Ground-space overlaps and the gap of a qutrit chain with a matrix-product ground state

On an infinite chain with the states |0⟩, |1⟩, |2⟩, Ω has amplitudes ⋯A(s₁)A(s₂)⋯, where
A(0) = [[2,0], [1,1]]
A(1) = [[0,1], [−2,−2]]
A(2) = [[1,2], [3,1]]
In H = Σhᵢ, each h projects 2 adjacent sites on the kernel of their density matrix in Ω. Bound the bulk gap Δ.

All bounds are rounded outwards (lower ones down, upper ones up). Percentages come from the printed bounds.

The entries of A(s₁)A(s₂) give the 2-site states that occur in Ω:
(1,1): 4|00⟩ + 2|02⟩ + |10⟩ − 2|11⟩ + 3|12⟩ + 4|20⟩ − 4|21⟩ + 7|22⟩
(1,2): 2|01⟩ + 4|02⟩ + |10⟩ − 2|11⟩ + |12⟩ + 2|20⟩ − 3|21⟩ + 4|22⟩
(2,1): 3|00⟩ − 2|01⟩ + 4|02⟩ − 6|10⟩ + 4|11⟩ − 8|12⟩ + 7|20⟩ − 2|21⟩ + 6|22⟩
(2,2): |00⟩ − |01⟩ + 3|02⟩ − 2|10⟩ + 2|11⟩ − 6|12⟩ + |20⟩ + |21⟩ + 7|22⟩
They span 4 of 9 dimensions. Products of length 2 span all 2×2 matrices and 3 sites have exactly 4 zero-energy states. So on any longer stretch those differ only by their end indices, and Ω is the infinite chain's only one.

Lower bounds. Let εₘ be the least nonzero level of m consecutive terms with open ends. Terms more than 1 apart commute, so their products are ≥ 0, and ‖h‖ ≤ 1. Squaring the block and adding its translates, as Knabe did, then gives Δ ≥ (mεₘ − 1)/(m − 1), which no length below makes positive. A semidefinite program also finds a γ for which H² − γH splits into positive m-term pieces and positive distant products, so Δ ≥ γ.
m | largest matrix | εₘ ≥ | unknowns in the program | γ | seconds
2 | 27 | 0.0788 | 15 | 0.0517 | 0.02
3 | 81 | 0.0876 | 276 | 0.2351 | 0.1
4 | 243 | 0.0890 | 3003 | 0.236415 | 9
5 | 729 | 0.0891 | – | not run | 0.4

The transfer map E(X) = ΣA(s)XA(s)ᵀ is [[5,2,2,5], [5,3,4,0], [5,4,3,0], [14,8,8,6]] on X₁₁,X₁₂,X₂₁,X₂₂. From (x + 1)x(x − 1)(x − 17) = 0 its top eigenvalue is λ = 17, with left eigenvector L = [[55,31], [31,25]] and right R = [[2,1], [1,4]]. The next in modulus is 1, so the correlation length is 0.353.

Inner products of n-site ground states are entries of Eⁿ:
E²: [[115,64,64,55], [60,35,34,25], [60,34,35,25], [234,132,132,106]]
E³: [[1985,1118,1118,905], [995,561,562,450], [995,562,561,450], [3974,2240,2240,1806]]
E⁴: [[33775,19036,19036,15355], [16890,9521,9520,7675], [16890,9520,9521,7675], [67554,38076,38076,30706]]
They fix δ = ‖G_XY G_YZ − G_XYZ‖, where G projects on the zero-energy states of adjacent stretches X, Y, Z. Following Fannes, Nachtergaele and Werner, cover the chain by blocks XY of m terms, s = |X| = |Z| sites apart. Each is at least εₘ(1 − G), and those projectors add up to an operator with gap at least 1 − 2δ. Averaging over the s placements gives Δ ≥ (s/m)εₘ(1 − 2δ):
2+1+2 sites: δ ≤ 0.673, no bound
2+2+2 sites: δ ≤ 0.0474, Δ ≥ (2/3)·0.0876·0.9052 ≥ 0.0528
3+2+3 sites: δ ≤ 0.0474, Δ ≥ (3/4)·0.0890·0.9052 ≥ 0.0604
3+3+3 sites: δ ≤ 0.00225, Δ ≥ (3/5)·0.0891·0.9955 ≥ 0.0532
Nachtergaele's martingale method instead sorts an excitation by the leftmost site Z at which it leaves the ground space. If YZ has n sites and m terms, X is infinite and δ√n < 1, then Δ ≥ εₘ(1 − δ√n)²/m:
∞+2+1 sites: δ ≤ 0.0474, δ√3 ≤ 0.083, Δ ≥ 0.0788·0.917²/2 ≥ 0.0331
∞+3+1 sites: δ ≤ 0.00356, δ√4 ≤ 0.008, Δ ≥ 0.0876·0.992²/3 ≥ 0.0287
∞+4+1 sites: δ ≤ 0.000164, δ√5 ≤ 0.001, Δ ≥ 0.0890·0.999²/4 ≥ 0.0222
∞+5+1 sites: δ ≤ 0.000013, δ√6 ≤ 0.001, Δ ≥ 0.0891·0.999²/5 ≥ 0.0177

One site has density matrix [[1012,−507,1627], [−507,400,−794], [1627,−794,3212]]/4624. A single mode Σₓe^(ikx)(Oₓ − ⟨O⟩)Ω is orthogonal to Ω, so Δ is at most its energy f/S, where f and S are the Fourier sums over all x of ⟨O₀†HOₓ⟩ and of the connected Cₓ = ⟨O₀†Oₓ⟩. Cₓ and S come from unrounded values:
O | ⟨O⟩ | C₀, C₁, C₂ | f | k | S | Δ ≤
|0⟩⟨0| | 0.219 | 0.171, 0.00548, −0.00372 | 0.1970 + 0.02911 cos k | 2π/3 | 0.1688 | 1.09
|0⟩⟨1| | −0.110 | 0.0745, −0.00705, 0.00147 | 0.1095 − 0.01695 cos k | π | 0.09133 | 1.39
|0⟩⟨2| | 0.352 | 0.571, 0.0125, 0.000258 | 0.722 + 0.0166 cos k | 0 | 0.596 | 1.24
|1⟩⟨0| | −0.110 | 0.207, −0.00705, 0.00147 | 0.244 + 0.00619 cos k | π | 0.224 | 1.07
|1⟩⟨1| | 25/289 | 0.0790, 0.000557, 0.00219 | 0.07418 + 0.01442 cos k | π | 0.08205 | 0.729
|1⟩⟨2| | −0.172 | 0.665, 0.00985, −0.00112 | 0.6276 + 0.08590 cos k | π | 0.6430 | 0.843
|2⟩⟨0| | 0.352 | 0.0951, 0.0125, 0.000258 | 0.06018 + 0.002803 cos k | 0 | 0.1206 | 0.523
|2⟩⟨1| | −0.172 | 0.0570, 0.00985, −0.00112 | 0.0362 + 0.0103 cos k | π/3 | 0.0678 | 0.610
|2⟩⟨2| | 0.695 | 0.212, −0.00588, 0.0128 | 0.1603 − 0.004646 cos k | π | 0.2480 | 0.666
Optimizing a plane wave of one tensor that replaces the A's on 1, 2, 3, 4, 5 sites (8, 24, 72, 216, 648 parameters, 3 s) gives Δ ≤ 0.251, 0.23662, 0.236429, 0.236427, 0.236427 at k = 0.

So 0.236415 ≤ Δ ≤ 0.236427, a width of 0.0051% of the upper bound. Overlapping blocks reach 26% of the upper bound, and the martingale method 14%.